Weighted clusters for the spin-1/2 Heisenberg model in a field on the honeycomb lattice, h = 0.6

Spins 1/2 sit on the infinite honeycomb lattice. Its 2D cell has two sites (A1, A2), and A2(−1,0) is A2 shifted by (−1,0) cells. Each cell's three bonds are equivalent, with J = 1: A1–A2, A1–A2(−1,0), A1–A2(0,−1).
H = Σ J Sᵢ·Sⱼ − h Σ Sᶻᵢ counts each bond once, with h = 0.6 and ħ = 1. Bound the ground-state energy per site, e.

Bounds are rounded outwards (lower ones down, upper ones up), and a tiny safety margin can shift even round values. Unless stated otherwise, gaps and percentages come from the printed numbers.

Let c be the mean of ⟨S·S⟩ over the bonds and m that of ⟨Sᶻ⟩ over the sites. Then e = 1.5 c − 0.6 m. Let each bond take the field 0.2 |J| from each end. One bond splits by its total Sᶻ, with levels −0.75, 0.25, 0.05, 0.45. Term by term, e ≥ −(3/2) × 0.75 = −1.1250.

Any state bounds e from above. These repeat a unit along the given cell vectors, perhaps with commuting or disjoint gates on top, so that interval arithmetic can evaluate them on the infinite lattice.
optimized unit | repeated by | e ≤
two unentangled spins | (1,0) (0,1) | −0.405 + 10⁻⁶
two spins with 3 commuting gates exp(−iθSᶻSᶻ), one a bond, in local axes | (1,0) (0,1) | −0.5380
one 16-site cluster | (3,−2) (1,2) | −0.5299
one 16-site cluster joined by four 4-site gates | (3,−2) (1,2) | −0.5572

For Anderson's cluster bound, spread one cell's total couplings, 3 for c and −1.2 for m, over the matching terms in a cluster, to make an operator W. Averaged over its symmetry copies, ⟨W⟩ = 2e in the ground state, so e ≥ λ/2 for its lowest eigenvalue λ. The weights can be tuned, and other terms added with weights that cancel over equivalent places, since neither changes that average. These are six of 31 clusters tried with tuned weights, each the best trade-off of bound and simplicity in its size range, except II, picked as a weaker contrast:
I, A1 with its three neighbours: A1, A2, A2(−1,0), A2(0,−1)
II, a hexagon: A1, A2, A1(1,0), A2(1,−1), A1(1,−1), A2(0,−1)
III, A1 with two of its three neighbours and four further sites: A1, A2(−1,0), A2(0,−1), A1(1,−1), A1(−1,1), A1(−1,0), A1(0,−1)
IV, A1 with its three neighbours and five further sites: A1, A2, A2(−1,0), A2(0,−1), A1(−1,0), A1(0,−1), A2(−1,−1), A1(1,−1), A1(−1,1)
V, a hexagon with its six neighbours: A1, A2, A1(1,0), A2(1,−1), A1(1,−1), A2(0,−1), A1(0,1), A1(0,−1), A2(1,0), A2(−1,0), A1(2,−1), A2(1,−2)
VI, a bond with its four neighbours and eight further sites: A1, A2, A1(1,0), A1(0,1), A2(−1,0), A2(0,−1), A1(1,−1), A1(−1,1), A2(1,−1), A2(−1,1), A1(−1,0), A1(0,−1), A2(1,0), A2(0,1)

The table has certified lower bounds on e, with the number of free weights in brackets. The gap is from a row's best bound to the best trial state's energy, relative to that energy's magnitude, 0.5572.
cluster | sites | bonds | equal weights | tuned weights | added pair terms | added three-site terms | gap | seconds
I | 4 | 3 | −0.7751 | −0.6463 (1) | none free | none free | 16% | 0.1
II | 6 | 6 | −0.7007 | none free | none free | none free | 26% | 0.2
III | 7 | 6 | −0.7421 | −0.6288 (5) | −0.6035 (17) | −0.5995 (48) | 7.6% | 0.5
IV | 9 | 9 | −0.6710 | −0.6150 (9) | −0.5920 (39) | −0.5874 (163) | 5.4% | 6
V | 12 | 12 | −0.6454 | −0.5965 (2) | −0.5859 (8) | −0.5816 (25) | 4.4% | 5
VI | 14 | 15 | −0.6398 | −0.5922 (7) | −0.5823 (45) | not run | 4.5% | 17
On V, tuned weights close 55% of the gap from −0.6454, added pair terms 12% and added three-site terms 4.9%. The 4 sites of I beat the 6 of II by 0.0544.

Number the sites of VI from 1 to 14. Each row's terms share its weight evenly.
for | terms | equal weight | mean in a ground state of that W | tuned weight
c | 1–2 | 0.2 | −0.341 | 0.55
c | 1–5, 1–6, 2–3, 2–4 | 0.8 | −0.334 | 1.49
c | 3–9, 4–10, 5–8, 6–7 | 0.8 | −0.326 | 0.48
c | 3–13, 4–14, 5–11, 6–12 | 0.8 | −0.480 | 0.42
c | 7–9, 8–10 | 0.4 | −0.533 | 0.06
m | 1, 2 | −6/35 | 0.095 | −0.57
m | 3, 4, 5, 6 | −12/35 | −0.051 | −0.48
m | 7, 8, 9, 10 | −12/35 | 0.043 | −0.1
m | 11, 12, 13, 14 | −12/35 | 0.211 | −0.05
Equal weights let c be −0.533 on 7–9 but −0.326 on the equivalent 3–9. Tuning gives these two terms the weights 0.030 and 0.12, and both means become −0.370 in a mixture of the tuned W's lowest states. For total Sᶻ = −1, 0, 1, 2, 3, W's lowest levels are −1.1643, −1.1840, −1.1843, −1.1716, −1.1398, and no other sector goes below the least of them. With these rounded weights, interval Cholesky factorization proves W ≥ −1.1844, so e ≥ −0.5922.

That optimum still tells apart operators that the lattice makes equivalent. Added terms equalize the sets (a), (b) and (c) in turn, each the best of up to four tried, using 14 of the 38 further free weights.
set | added terms | mean just before its turn | weight
(a) | SˣSˣ + SʸSʸ on 1–3, 1–4, 2–5, 2–6 | 0.141 | −0.138
(a) | SˣSˣ + SʸSʸ on 1–7, 1–8, 2–9, 2–10 | 0.150 | −0.121
(a) | SˣSˣ + SʸSʸ on 1–11, 1–12, 2–13, 2–14 | 0.156 | −0.204
(a) | SˣSˣ + SʸSʸ on 3–4, 5–6 | 0.157 | 0.114
(a) | SˣSˣ + SʸSʸ on 3–7, 4–8, 5–10, 6–9 | 0.165 | 0.031
(a) | SˣSˣ + SʸSʸ on 7–12, 8–11, 9–13, 10–14 | 0.222 | 0.273
(a) | SˣSˣ + SʸSʸ on 11–12, 13–14 | 0.231 | 0.045
(b) | Sᶻ₁Sᶻ₃, Sᶻ₁Sᶻ₄, Sᶻ₂Sᶻ₅, Sᶻ₂Sᶻ₆ | 0.047 | −0.064
(b) | Sᶻ₁Sᶻ₇, Sᶻ₂Sᶻ₉, Sᶻ₁Sᶻ₈, Sᶻ₂Sᶻ₁₀ | 0.050 | −0.13
(b) | Sᶻ₂Sᶻ₁₃, Sᶻ₂Sᶻ₁₄, Sᶻ₁Sᶻ₁₁, Sᶻ₁Sᶻ₁₂ | 0.049 | −0.119
(b) | Sᶻ₃Sᶻ₄, Sᶻ₅Sᶻ₆ | 0.056 | 0.109
(b) | Sᶻ₅Sᶻ₁₀, Sᶻ₆Sᶻ₉, Sᶻ₃Sᶻ₇, Sᶻ₄Sᶻ₈ | 0.056 | 0.046
(b) | Sᶻ₉Sᶻ₁₃, Sᶻ₁₀Sᶻ₁₄, Sᶻ₈Sᶻ₁₁, Sᶻ₇Sᶻ₁₂ | 0.093 | 0.158
(b) | Sᶻ₁₁Sᶻ₁₂, Sᶻ₁₃Sᶻ₁₄ | 0.071 | 0
(c) | SˣSˣ + SʸSʸ on 3–8, 4–7, 5–9, 6–10 | 0.136 | −0.036
(c) | SˣSˣ + SʸSʸ on 3–12, 4–11, 5–14, 6–13 | 0.137 | −0.028
(c) | SˣSˣ + SʸSʸ on 7–11, 8–12, 9–14, 10–13 | 0.175 | 0.064
The nine earlier weights are now 0.547, 1.516, 0.469, 0.43, 0.038, −0.519, −0.484, −0.111, −0.086. With this rounding, W ≥ −1.1665, so e ≥ −0.5833, a gain of 0.0089. With unrounded weights, the three steps bring 68%, 26% and 6% of the gain. The table's −0.5823 comes from a separate certificate, with all 45 free weights tuned to seven decimals.

The best lower bound is the table's entry for V with added three-site terms, whose certificate isn't printed. So −0.5816 ≤ e ≤ −0.5572, which is 0.1522 to 0.1766 below the unentangled state's −0.405. Diagonalizing 16 sites with periods (3,−2) (1,2) gives an uncertified −0.5742.
uncertified mean | optimum of cluster V | best trial state | difference × coefficient in e
c | −0.3630 | −0.3456 | 0.0261
m | 0.0617 | 0.0648 | −0.0019
The last column adds up to 0.0242, which differs from cluster V's gap of 0.0244 owing to rounding.

Retuning cluster V, without added terms, at other values of h gives these bounds, beside its uncertified means:
h | e ≥ | c | m
0 | −0.5848 | −0.39 | 0.00
0.2 | −0.5849 | −0.39 | 0.01
0.4 | −0.5882 | −0.38 | 0.03
0.8 | −0.6106 | −0.36 | 0.08
1 | −0.6278 | −0.35 | 0.10
1.4 | −0.6790 | −0.30 | 0.16
Used as a trial state at another h, the original ground state has energy e + (−m)(h − 0.6), which can't be below that row's bound. Since e ≤ −0.5572, h = 1.4 gives m ≤ (−0.6790 + 0.5572)/(−0.8) ≤ 0.153 and h = 0 gives m ≥ (−0.5848 + 0.5572)/0.6 ≥ −0.046.